Extending a lower bound as orbitals are added: 5 electrons in 5 orbitals of the cyclohexadienyl radical with its C6–H13 bond stretched to 2.10 Å

The cyclohexadienyl radical (C₆H₇, SMILES C1=C[CH]C=CC1, with its heavy atoms numbered from the left), with its C6–H13 bond stretched from 1.10 to 2.10 Å. Bond lengths in Å: C1–C2, C4–C5 1.36; C2–C3, C3–C4 1.40; C5–C6 1.49. We keep 5 electrons in 5 localized ROHF/6-31G orbitals of the doublet, and freeze the other 38. Filled in the mean field: 1 = π(C1–C2–C3), 2 = π(C3–C4–C5). Half filled: 3 = s(H13). Empty: 4 = π*(C2–C3–C4), 5 = π*(C4–C5–C6).

Let a_p and b_p remove an up and a down electron from orbital p, and E_pq = a_p†a_q + b_p†b_q. Then H = Σ h_pq E_pq + ½ Σ (pq|rs) (E_pq E_rs − δ_qr E_ps) is defined by these rounded integrals, with h_pq = h_qp and (pq|rs) = (qp|rs) = (rs|pq). Any others are set to zero. That can drop small repulsion integrals, apart from their mean field, which we add to h. With that and the rounding, this H is only a model of the active space. Energies are in millihartree.
h11 = −1417, h22 = −1417, h33 = −1010, h44 = −1097, h55 = −986, h12 = −67, h13 = −16, h14 = 13, h15 = 9, h23 = −16, h24 = 13, h25 = −17, h34 = 52, h35 = −36, h45 = 41
(11|11) = 396, (11|22) = 245, (11|33) = 151, (11|44) = 337, (11|55) = 223, (22|22) = 396, (22|33) = 151, (22|44) = 337, (22|55) = 360, (33|33) = 563, (33|44) = 149, (33|55) = 197, (44|44) = 426, (44|55) = 271, (55|55) = 439
(12|12) = 24, (14|14) = 64, (15|15) = 18, (24|24) = 64, (25|25) = 76, (34|34) = 9, (35|35) = 11, (45|45) = 36
(11|12) = 11, (11|14) = 40, (11|15) = −37, (11|23) = 14, (11|24) = −38, (11|34) = −18, (11|45) = −20, (22|12) = 11, (22|13) = 14, (22|14) = −38, (22|15) = 19, (22|24) = 40, (22|25) = 33, (22|34) = −18, (22|35) = 24, (22|45) = 55, (33|12) = −11, (33|13) = −12, (33|15) = 8, (33|23) = −12, (33|25) = −17, (33|34) = 42, (33|35) = −40, (33|45) = −20, (44|12) = 46, (44|13) = 17, (44|14) = −39, (44|15) = −19, (44|23) = 17, (44|24) = −39, (44|25) = 43, (44|34) = −32, (44|35) = 8, (44|45) = 23, (55|12) = −21, (55|13) = 9, (55|14) = −10, (55|15) = 39, (55|23) = −18, (55|24) = 48, (55|25) = −38, (55|35) = 29, (55|45) = 23
(12|14) = −22, (12|24) = −22, (12|25) = 18, (12|34) = −9, (13|14) = −9, (14|15) = −15, (14|24) = 18, (14|25) = −9, (14|34) = 10, (14|45) = −20, (15|24) = 11, (15|25) = −16, (23|24) = −9, (23|25) = 12, (24|25) = 20, (24|34) = 10, (24|45) = 25, (25|35) = −9, (25|45) = 30

We have numbered the empty orbitals roughly in order of falling occupation, from a preliminary diagonalization of the whole active space. We begin with orbitals 1 to 4, dropping every term of H that has another, and then bring back orbital 5. H, E₀, the operators and the sums over orbitals always refer to the orbitals kept so far.

E₀ is the lowest energy of this finite-basis H for 5 electrons with total spin 1/2. ⟨H⟩ is linear in the moments γ_pq = ⟨E_pq⟩ and Γ(pq|rs) = ⟨E_pq E_rs⟩ − δ_qr γ_ps, the spin-free one- and two-electron reduced density matrices (RDMs). As H is real, we can take the state to be real, with γ_pq = γ_qp and Γ(pq|rs) = Γ(rs|pq) = Γ(qp|sr). Minimizing ⟨H⟩ over all values of the moments that meet a chosen set of necessary conditions is a semidefinite program, and gives a lower bound (the variational 2-RDM method, or bootstrap).

Our operators are the excitations E_pq, the triplet excitations M_pq = √6 b_p†a_q, the singlet pairs S_pq = b_q a_p + b_p a_q, the triplet pairs T_pq = √6 a_q a_p, the hole pairs S† and T†, and c_p = √2 a_p and c†. The square roots only clear fractions. Averaging a state over all directions of its spin leaves γ and Γ unchanged, so we always do so, for trial states too. Then γ and Γ determine the averages of our operators' products. Normal ordering gives
⟨M_pq†M_rs⟩ = 3δ_pr γ_qs − Γ(qp|rs) − 2Γ(qs|rp)
⟨S_pq†S_rs⟩ = Γ(pr|qs) + Γ(ps|qr)
⟨T_pq†T_rs⟩ = Γ(pr|qs) − Γ(ps|qr)
For holes, add 2δ_pq w_rs + 2δ_rs w_pq − δ_ps w_rq − δ_rq w_ps to each Γ(pq|rs), where w = δ − γ.

The N-representability conditions that we impose are:
- Sum rules, two for the number of electrons and one for the total spin: Σ γ_pp = 5, Σ_r Γ(pq|rr) = 4γ_pq and Σ Γ(pq|qp) = −4.
- Box bounds: 0 ≤ γ_pp ≤ 2, 0 ≤ Γ(pp|qq) ≤ 4, and any other γ is within ±1 and Γ within ±2.
- ⟨A†A⟩ ≥ 0 for each single operator A above.
- The square O†O has ⟨O†O⟩ ≥ 0 for every real combination O of the operators in a chosen basis, so that their moment matrix ⟨A†B⟩ is positive semidefinite. It has a block for each type of operator, and the constant 1 counts as type E. Complete blocks give the P (S, T), Q (S†, T†) and G (E, M) conditions.

This H is small enough to diagonalize, so we do that first. To make a trial state, we take the main kets of the exact lowest state, and optimize and round their amplitudes. This trial state, which we don't normalize, gives an upper bound. In its kets, pq creates the singlet pair a_p†b_q† + a_q†b_p†, pp creates a_p†b_p†, and a lone p creates a_p†.
ψ = 500|11 22 3⟩ − 34|11 44 3⟩ − 34|22 44 3⟩ + 12|12 44 3⟩ − 7|11 33 4⟩ − 7|22 33 4⟩ + 6|11 44 2⟩ + 6|22 44 1⟩ − 3|11 24 3⟩ − 3|14 22 3⟩
Its energy is U ≈ −4359.917, and its correlation energy, counted from its first ket, is 9.9. The orbitals hold 1.99, 1.99, 1.00 and 0.02 electrons. By the gap we mean U minus the lower bound, and by a gain or loss a rise or fall of the lower bound. We also solve with complete blocks beforehand, and use that bound and E₀ to judge our progress and decide when to stop.

We start with the operators that come nearest to annihilating ψ, those whose ⟨A†A⟩ in ψ is under 0.5 times its average over all states with this number and spin:
Block E: E12, E13, E14, E21, E23, E24, E33, E34, E44
Block M: all but M31, M32, M33, M41, M42 and M43
Block S: S14, S24, S33, S34, S44
Block S†: all but S34† and S44†
Block T: T14, T24, T34
Block T†: all but T34†
Block c: c4
Block c†: c1†, c2†
The bound is then −4830.

At each step we look for single operators or small groups that would rule out the current minimizer, and shortlist them, mainly by cheap estimates that use ψ. We try each candidate by solving again, and keep the one that raises the bound most per operator. Those that we show or work through are picked afterwards: the winner, and a sample that favours large gains and violations. Choices are made before rounding, and ties or very near ties are broken arbitrarily. Gains, losses and computed bounds follow from the rounded gaps, so a very small gain or loss shows as zero. Moments, matrix entries, weights and other diagnostics are each rounded from unrounded values, so they can disagree in the last digits, or show as zero when small. Numbers are computed in floating point unless they are called proved. Proved bounds are rounded outwards, and the windows between them come from the printed numbers, as do percentages. By the minimizer we mean the optimal moments, taken near their analytic centre if they aren't unique.

The dual solution is a certificate: it writes ⟨H⟩ as the bound plus nonnegative terms, such as weighted squares. A term's slack is its value in ψ, so the slacks add up to the gap and show where the bound, or ψ, falls short. In a tight certificate, an operator's square can therefore have a large weight only if the operator nearly annihilates ψ. A certificate's split into squares isn't unique, so squares that we quote in different places can come from different splits.

Step 1. The gap is 470. We try 30 candidates, and show 9.
Terms with most slack, taking at most one from each block: 64(2 + Γ(14|14)) has 119; 64(2 + Γ(24|24)) has 119; 36(2 + Γ(14|24)) has 70.
(a) The minimizer has Γ(24|34) = −2 (−0.01 in ψ; coefficient 20 in ⟨H⟩, counting every term with this moment) and Γ(14|24) = −2 (−0.05 in ψ; coefficient 36 in ⟨H⟩). For A = M14, B = M34 and C = M42,
⟨A†A⟩ = 3γ44 − 2Γ(11|44) − Γ(14|41) = 0.00
⟨A†B⟩ = −2Γ(13|44) − Γ(14|43) = 0, ⟨B†B⟩ = 3γ44 − 2Γ(33|44) − Γ(34|43) = 0
⟨A†C⟩ = −3Γ(14|24) = 6, ⟨B†C⟩ = −3Γ(24|34) = 6, ⟨C†C⟩ = 3γ22 − 2Γ(22|44) − Γ(24|42) = 6.00
So O = A + B − C has ⟨O†O⟩ = −18, against 5.6 in ψ.
Adding M42 would constrain Γ(24|24), Γ(14|24), Γ(24|34) and Γ(23|24), whose box-bound terms have slack 119 + 70 + 40 + 36 = 265. It gains 267.
(b) The minimizer has Γ(14|34) = −2 (−0.01 in ψ; coefficient 20 in ⟨H⟩), γ11 = 2.00, γ44 = 0.00, Γ(11|44) = 0.00, Γ(14|41) = 0.00, Γ(33|44) = 0.00 and Γ(34|43) = 0.00. For O = M34 − 0.6 M41,
⟨O†O⟩ = [3γ44 − 2Γ(33|44) − Γ(34|43)] + 0.36[3γ11 − 2Γ(11|44) − Γ(14|41)] + 3.6Γ(14|34) = 0.00 + 2.16 − 7.20 = −5.04, against 2.1 in ψ.
Adding M41 would constrain Γ(14|14), Γ(14|24), Γ(14|34) and Γ(13|14), whose box-bound terms have slack 119 + 70 + 40 + 36 = 265. It gains 267.
(c) The minimizer has Γ(14|14) = −2 (−0.13 in ψ; coefficient 64 in ⟨H⟩), Γ(24|24) = −2 (−0.13 in ψ; coefficient 64 in ⟨H⟩), γ22 = 2.00, Γ(11|11) = 2.00, Γ(12|12) = 0, Γ(22|22) = 2.00 and Γ(44|44) = 0. For O = S11† + S22† + S44†,
⟨O†O⟩ = [4 − 4γ11 + 2Γ(11|11)] + [4 − 4γ22 + 2Γ(22|22)] + [4 − 4γ44 + 2Γ(44|44)] + 4Γ(12|12) + 4Γ(14|14) + 4Γ(24|24) = 0.00 + 0.00 + 4.00 + 0.00 − 8.00 − 8.00 = −12.00, against 3.0 in ψ.
Adding S44† would constrain Γ(14|14), Γ(24|24), Γ(14|24), Γ(14|34) and Γ(24|34), whose box-bound terms have slack 119 + 119 + 70 + 40 + 40 = 388. It gains 394.
Gains from other candidates: E41 → 261; S11 → 157; S11, S13 and S22 → 355; S11 and S22 → 315; S12 → 71; S34† → 72.
We keep S44†, which puts a singlet pair into π*(C2–C3–C4). The new certificate has S44† in the square of S11† + S22† + 0.56 S12† + 0.21 S44† + …, with weight 75, and its cross terms with S44† supply all of the coefficient 64 of Γ(14|14) in ⟨H⟩.

In tables, O combines the new operators, and perhaps some already in the basis, so that its square has a negative average at the minimizer.

Steps 2 to 6, showing only what we keep:
step | gap | add | O | ⟨O†O⟩ | in ψ | gain
2 | 76.1 | S34† | S11† − 0.9 S34† | −6.4 | 0.77 | 72.0
3 | 4.05 | 1 | E33 + 0.7 E34 − 0.5 E44 − 1 | −0.017 | 0.015 | 1.42
4 | 2.626 | S11, S22 | S44 + 0.1 S11 + 0.1 S22 | −0.024 | 0.015 | 1.036
5 | 1.590 | S13, S23 | S34 + 0.7 S44 + 0.2 S13 + 0.2 S23 | −0.027 | 0.088 | 0.478
6 | 1.112 | S12 | S44 + 0.07 S11 + 0.07 S22 + 0.06 S12 + 0.05 S13 + 0.05 S23 | −0.0064 | 0.0020 | 0.612

With 8 operators added, the gap is 0.500. We stop here, and accept this gap against the 0.230 that complete blocks would leave. We try removing each operator in turn, and drop 19 that add little. We keep these, with a gap of 0.511:
Complete blocks: S, S†
Block M: M11, M12, M13, M21, M22, M23, M44
Block T†: all but T34†

The sum-of-squares certificate for the conditions that we chose, rounded to rational numbers and verified in exact arithmetic, proves E₀ ≥ −4360.429.

With the trial state, we have proved −4360.429 ≤ E₀ ≤ −4359.917, a window of 0.512, or 5.2% of ψ's correlation energy. Our earlier diagonalization gave E₀ ≈ −4359.944, so the lower bound is off by 0.485 and the upper by 0.027.

Now bring back orbital 5, π*(C4–C5–C6). That can lower E₀, so the last lower bound need not hold.

As before, we first diagonalize H, solve with complete blocks, and make a trial state:
ψ = 200|11 22 3⟩ − 17|11 55 3⟩ − 15|22 44 3⟩ − 12|11 44 3⟩ − 6|12 55 3⟩ + 6|22 45 3⟩ − 5|11 45 3⟩ + 5|12 44 3⟩ − 4|22 55 3⟩ + 3|11 33 5⟩ + 3|11 44 2⟩ − 3|14 22 3⟩ − 3|15 24 3⟩ − 3|22 33 4⟩ + 3|22 44 1⟩ − 2|11 25 3⟩ − 2|11 55 2⟩ + 2|14 25 3⟩ + 2|15 22 3⟩ + 2|44 55 3⟩
Its energy is U ≈ −4371.429, and its correlation energy, counted from its first ket, is 21. The orbitals hold 1.98, 1.97, 1.00, 0.03 and 0.02 electrons.

With the basis that we have, the bound is −8379.

No operator in the basis acts on the new orbital yet. So for as long as box bounds account for over 30% of the gap, we try whole classes of operators that do, and keep the class that gains most per operator if it closes at least a fifth of the gap. The gap is 4008.
Terms with most slack: 130(2 + Γ(22|45)) has 259; 98(2 − Γ(33|35)) has 196.
The off-diagonal moments that lower the minimizer's energy most, relative to ψ, are Γ(22|45) = −2 (−0.01 in ψ; coefficient 110 in ⟨H⟩), Γ(24|55) = −2 (0.00 in ψ; coefficient 96 in ⟨H⟩) and Γ(25|44) = −2 (0.00 in ψ; coefficient 86 in ⟨H⟩).
add | gain
E15, E25, E35, E45 | 215
E15, E25, E35, E45, E51, E52, E53, E54, E55 | 1197
E51, E52, E53, E54 | 86
M15, M25, M35, M45 | 1661
M15, M25, M35, M45, M51, M52, M53, M54, M55 | 2592
M51, M52, M53, M54 | 1291
S15, S25, S35, S45, S55 | 3164
S15†, S25†, S35†, S45†, S55† | 2847
T15, T25, T35, T45 | 53
T15†, T25†, T35†, T45† | 224
We keep S15, S25, S35, S45 and S55.

The gap is 844.
Slack in each block or other part of the certificate, leaving out any that rounds to zero: box bounds 773, single operators 2, M 1, S 61, S† 5, T† 2.
Off the diagonal, the energy is lowered most by Γ(22|45) = −2 (−0.01 in ψ; coefficient 110 in ⟨H⟩), Γ(24|55) = −2 (0.00 in ψ; coefficient 96 in ⟨H⟩), Γ(25|44) = −2 (0.00 in ψ; coefficient 86 in ⟨H⟩) and Γ(22|35) = −2 (0.00 in ψ; coefficient 48 in ⟨H⟩).
add | gain
E15, E25, E35, E45 | 89
E15, E25, E35, E45, E51, E52, E53, E54, E55 | 155
E51, E52, E53, E54 | 58
M15, M25, M35, M45 | 434
M15, M25, M35, M45, M51, M52, M53, M54, M55 | 517
M51, M52, M53, M54 | 291
S15†, S25†, S35†, S45†, S55† | 126
T15, T25, T35, T45 | 112
T15†, T25†, T35†, T45† | 425
We keep M15, M25, M35 and M45.

The gap is 410.
Terms with most slack: 51(2 + Γ(22|45)) has 102; 40(2 + Γ(15|24)) has 77; the square of S55 + 0.91 S22 + 0.65 S24 + 0.55 S44 + … with weight 19 has 55.
Off the diagonal, the energy is lowered most by Γ(22|45) = −2 (−0.01 in ψ; coefficient 110 in ⟨H⟩), Γ(25|44) = −2 (0.00 in ψ; coefficient 86 in ⟨H⟩) and Γ(24|55) = −1.58 (0.00 in ψ; coefficient 96 in ⟨H⟩).
add | gain
E15, E25, E35, E45 | 23
E15, E25, E35, E45, E51, E52, E53, E54, E55 | 31
E51, E52, E53, E54 | 13
M51, M52, M53, M54 | 56
M51, M52, M53, M54, M55 | 83
S15†, S25†, S35†, S45†, S55† | 45
T15, T25, T35, T45 | 40
T15†, T25†, T35†, T45† | 283
We keep T15†, T25†, T35† and T45†.

If a square averages to −v at the minimizer, forcing it up to zero should raise the bound by about kv²/2, where k is its stiffness. A new operator often gains more than that, since it allows other squares too. One extra solve gives the stiffness of every square: 1/k = gᵀ(∇²Φ)⁻¹g, where g is the gradient of that average with respect to the independent moments, and Φ = −μ Σ log det is the interior-point solver's barrier, summed over the blocks and scalar inequalities, at the central path's point with μ = gap/200. These estimates can be a poor guide, so we leave them out at steps where box bounds account for much of the gap, and out of a step's table, or its set of worked examples, if that has an estimate far above the gap.

Step 1. The gap is 127.3. We try 26 candidates, and show 6.
Terms with most slack: the square of T12† − 0.69 T45† + 0.62 T24† + 0.6 T35† + … with weight 10 has 37; the square of S55 + 0.57 S22 + 0.39 S24 + 0.36 S35 + … with weight 28 has 32.
Off the diagonal, the energy is lowered most by Γ(22|45) = −0.86 (−0.01 in ψ; coefficient 110 in ⟨H⟩), Γ(25|44) = −0.76 (0.00 in ψ; coefficient 86 in ⟨H⟩) and Γ(24|55) = −0.49 (0.00 in ψ; coefficient 96 in ⟨H⟩).
add | lowest eigenvector of the enlarged matrix | eigenvalue −v | eigenvector's square in ψ | k | kv²/2 | gain
M34 | 0.8 M34 + 0.6 M35 − 0.2 M45 + 0.1 M15 + … | −0.91 | 0.041 | 38 | 16 | 18.6
M41 | 0.7 M15 − 0.4 M25 + 0.3 M11 + 0.3 M41 + … | −0.34 | 0.36 | 71 | 4.1 | 6.8
M54 | 0.8 M54 + 0.4 M22 + 0.4 M45 + 0.2 M11 + … | −0.81 | 0.038 | 35 | 11 | 16.9
M55 | 0.7 M55 + 0.4 M44 − 0.3 M45 + 0.3 M25 + … | −1.0 | 0.03 | 14 | 7.0 | 9.9
T24, T25 | 0.7 T24 + 0.7 T25 | −1.3 | 0.02 | 47 | 40 | 41.9
T34† | 0.6 T34† − 0.5 T35† − 0.4 T13† + 0.4 T24† + … | −1.3 | 2.2 | 6.4 | 5.4 | 6.8
We keep T24 and T25. Since T24 takes an electron from the nearly empty π*(C2–C3–C4), it nearly annihilates ψ, and its square averages to only 0.046 there. The new certificate has T24 in the square of T24 + 0.85 T25, with weight 33, and its cross terms with T24 supply 56 of the coefficient 110 of Γ(22|45) in ⟨H⟩.

Step 2. The gap is 85.4. We try 35 candidates, and show 11.
Terms with most slack: the square of T12† + 0.52 T24† − 0.48 T45† − 0.38 T25† + … with weight 18 has 25; the square of S55 + 0.43 S22 + 0.36 S44 + 0.32 S35 + … with weight 40 has 21.
(a) The minimizer has Γ(22|22) = 1.42 (1.97 in ψ), Γ(11|11) = 1.55 (1.97 in ψ), Γ(25|25) = −0.50 (−0.17 in ψ; coefficient 76 in ⟨H⟩), γ11 = 1.77, γ22 = 1.69, γ55 = 0.34, Γ(12|12) = 0.01, Γ(15|15) = −0.39 and Γ(55|55) = 0.34. For O = S22† + 0.9 S11† + 0.5 S55†,
⟨O†O⟩ = [4 − 4γ22 + 2Γ(22|22)] + 0.81[4 − 4γ11 + 2Γ(11|11)] + 0.25[4 − 4γ55 + 2Γ(55|55)] + 3.6Γ(12|12) + 2Γ(25|25) + 1.8Γ(15|15) = 0.08 + 0.02 + 0.83 + 0.04 − 1.00 − 0.70 = −0.73, against 0.69 in ψ.
Adding S55† would give the enlarged matrix the lowest eigenvalue −0.45, whose eigenvector's square has stiffness 160, which suggests a gain of 16. It gains 18.4.
(b) The minimizer has Γ(24|45) = 0.42 (0.00 in ψ; coefficient 50 in ⟨H⟩) and Γ(24|55) = −0.37 (0.00 in ψ; coefficient 96 in ⟨H⟩). For A = M44, B = M25, C = M45 and D = M43,
⟨A†A⟩ = 3γ44 − 3Γ(44|44) = 0.36
⟨A†B⟩ = −2Γ(24|45) − Γ(25|44) = −0.321, ⟨B†B⟩ = 3γ55 − 2Γ(22|55) − Γ(25|52) = 0.83
⟨A†C⟩ = 3γ45 − 3Γ(44|45) = 0.063, ⟨B†C⟩ = −2Γ(24|55) − Γ(25|54) = 0.377, ⟨C†C⟩ = 3γ55 − 2Γ(44|55) − Γ(45|54) = 0.51
⟨A†D⟩ = 3γ34 − 3Γ(34|44) = −0.24, ⟨B†D⟩ = −2Γ(24|35) − Γ(25|34) = −0.52, ⟨C†D⟩ = 3γ35 − Γ(34|45) − 2Γ(35|44) = 0.17, ⟨D†D⟩ = 3γ33 − 2Γ(33|44) − Γ(34|43) = 2.60
So O = A + 0.9B − 0.8C + 0.3D has ⟨O†O⟩ = −0.14, against 0.35 in ψ.
Adding M43 would give eigenvalue −0.12 and stiffness 73, so we expect 0.5. It gains 1.5.
Gains from other candidates: E25, E33 and E44 → 11.5; M33, M54 and M55 → 15.6; M54 → 1.6; M55 → 9.0; S35† → 5.1; S45† → 7.2; T13 → 1.3; T14 → 0.5; T45 → 10.9.
We keep S55†, which puts a singlet pair into π*(C4–C5–C6).

Step 3. The gap is 67.0. We try 34 candidates, and show 6.
Off the diagonal, the energy is lowered most by Γ(25|44) = −0.50 (0.00 in ψ; coefficient 86 in ⟨H⟩), Γ(24|55) = −0.32 (0.00 in ψ; coefficient 96 in ⟨H⟩) and Γ(25|33) = 0.70 (−0.02 in ψ; coefficient −34 in ⟨H⟩).
add | eigenvector | −v | in ψ | k | kv²/2 | gain
E25, E33, E44 | 0.7 E25 + 0.6 E44 − 0.4 E33 | −0.54 | 0.17 | 90 | 13 | 9.6
M31 | 0.5 M25 + 0.4 M44 − 0.4 M45 − 0.2 M31 + … | −0.10 | 0.16 | 85 | 0.4 | 1.3
M32 | 0.7 M35 − 0.4 M15 + 0.4 M32 + 0.3 M22 + … | −0.31 | 0.43 | 28 | 1.3 | 2.0
M33 | 0.6 M45 − 0.5 M44 − 0.4 M23 − 0.3 M33 + … | −0.33 | 0.34 | 26 | 1.4 | 2.1
T35 | 0.7 T35 − 0.6 T25 − 0.4 T24 | −0.74 | 0.022 | 16 | 4.4 | 4.2
T45 | 0.7 T45 − 0.6 T24 + 0.4 T25 | −0.74 | 0.026 | 24 | 6.6 | 7.9
We keep T45, which takes a triplet pair from π*(C2–C3–C4) and π*(C4–C5–C6). Since T45 takes an electron from the nearly empty π*(C4–C5–C6), it nearly annihilates ψ, and its square averages to only 0.0042 there. The new certificate has T45 in the square of T24 − 0.96 T45 − 0.42 T25, with weight 9.1, and its cross terms with T45 supply 17 of the coefficient 86 of Γ(25|44) in ⟨H⟩.

Step 4. The gap is 59.1. We try 31 candidates, and show 10.
(a) The minimizer has Γ(34|53) = −0.66 (0.00 in ψ; coefficient 0 in ⟨H⟩), Γ(33|45) = 0.31 (0.00 in ψ; coefficient −40 in ⟨H⟩), Γ(33|44) = 0.22, Γ(33|55) = 0.21, Γ(34|43) = 0.22 and Γ(35|53) = 0.21. For O = T34 − T35,
⟨O†O⟩ = [Γ(33|44) − Γ(34|43)] + [Γ(33|55) − Γ(35|53)] − 2[Γ(33|45) − Γ(34|53)] = 0.00 + 0.00 − 1.94 = −1.94, against 0.07 in ψ.
Adding T34 and T35 would give eigenvalue −1.5 and stiffness 6.2, so we expect 7.0. They gain 10.6, and separately they gain 3.4 and 5.8.
(b) The minimizer has Γ(22|22) = 1.48 (1.97 in ψ), γ25 = 0.12 (−0.02 in ψ; coefficient −34 in ⟨H⟩), γ55 = 0.30 (0.02 in ψ), γ22 = 1.71, Γ(22|25) = −0.06, Γ(22|55) = 0.13 and Γ(25|52) = −0.12. For O = S25† + 0.9 S22†,
⟨O†O⟩ = [2 − γ22 − γ55 + Γ(22|55) + Γ(25|52)] + 0.81[4 − 4γ22 + 2Γ(22|22)] + 1.8[2Γ(22|25) − 2γ25] = 0.00 + 0.10 − 0.65 = −0.55, against 0.046 in ψ.
Adding S25† would give eigenvalue −0.39 and stiffness 68, so we expect 5.2. It gains 7.6.
Gains from other candidates: M31 → 0.8; M32 → 2.6; M33 → 4.3; M34 → 3.8; M55 → 1.3; T12 → 5.4; T34 → 3.4; T35 → 5.8.
We keep S25†, which puts a singlet pair into π(C3–C4–C5) and π*(C4–C5–C6). The new certificate has S25† in the square of S25† + 0.46 S22† + 0.4 S12† − 0.34 S14† + …, with weight 38, and its cross terms with S25† supply 31 of the coefficient 36 of Γ(12|25) in ⟨H⟩.

Steps 5 to 14, showing only what we keep:
step | gap | add | O | ⟨O†O⟩ | in ψ | gain
5 | 51.5 | S15† | S11† − S15† | −0.42 | 0.045 | 9.2
6 | 42.3 | T35 | T35 − 0.9 T25 | −0.94 | 0.044 | 5.7
7 | 36.6 | T12 | T45 − 0.2 T12 | −0.13 | 0.18 | 5.2
8 | 31.4 | S35† | S22† + 0.5 S35† | −0.17 | 0.27 | 2.8
9 | 28.57 | S45† | S11† − 0.9 S22† − 0.3 S45† | −0.13 | 0.090 | 2.76
10 | 25.81 | E25, E41, E52 | E25 − 0.2 E41 + 0.1 E52 | −0.094 | 0.058 | 3.21
11 | 22.60 | E14, E22, E33 | E33 − 0.8 E25 + 0.6 E14 − 0.5 E22 + 0.3 E41 | −0.30 | 0.13 | 3.74
12 | 18.86 | E24, E51 | E24 + 0.2 E51 | −0.059 | 0.060 | 3.40
13 | 15.46 | E44 | E33 − 0.6 E44 − 0.5 E22 | −0.063 | 0.020 | 1.83
14 | 13.63 | E54 | E33 − 0.8 E54 − 0.5 E22 − 0.5 E44 | −0.065 | 0.022 | 1.23

With 33 operators added, the gap is 12.40. We stop here to keep the program small. We try removing each operator in turn, and drop 9 that add little. We keep these, with a gap of 13.09:
Complete blocks: S, S†
Block E: E14, E22, E24, E25, E33, E41, E44, E51, E52, E54
Block M: M12, M13, M21, M22, M44
Block T: T24, T25, T35, T45
Block T†: all but T34†, T35† and T45†

The sum-of-squares certificate for the conditions that we chose, rounded to rational numbers and verified in exact arithmetic, proves E₀ ≥ −4384.52. These are some of its main squares:
weight | operator | slack
74 | S44 − 0.32 S24 − 0.22 S34 + 0.15 S55 + … | 1.0
71 | S22† + 0.27 S24† − 0.13 S14† + 0.12 S55† + … | 1.0
65 | S11† + 0.4 S14† − 0.33 S15† + 0.19 S12† + … | 0.3
63 | E24 − 0.41 E14 − 0.36 E25 + 0.17 E51 + … | 1.8
54 | S55 + 0.48 S24 + 0.42 S45 + 0.27 S15 + … | 0.5
To see why S22† and S55† go together, note that S22†|11 55 3⟩ = S55†|11 22 3⟩. These kets have amplitudes −17 and 200 in ψ, so they cancel in S22† + 0.085 S55†. Its square averages to 0.020 in ψ, against 0.048 for S22† alone.

With the trial state, we have proved −4384.52 ≤ E₀ ≤ −4371.42, a window of 13.10, or 62% of ψ's correlation energy. Our earlier diagonalization gave E₀ ≈ −4371.86, so the lower bound is off by 12.66 and the upper by 0.44.

Here is a summary, with the gaps that complete blocks would leave, alone and with the T1 and T2 conditions (⟨O†O + OO†⟩ ≥ 0 for every cubic O):
orbitals | operators kept | gap | with P, Q and G | with T1 and T2 too
4 | 32 | 0.511 | 0.230 | 0.027
5 | 56 | 13.09 | 3.85 | 0.537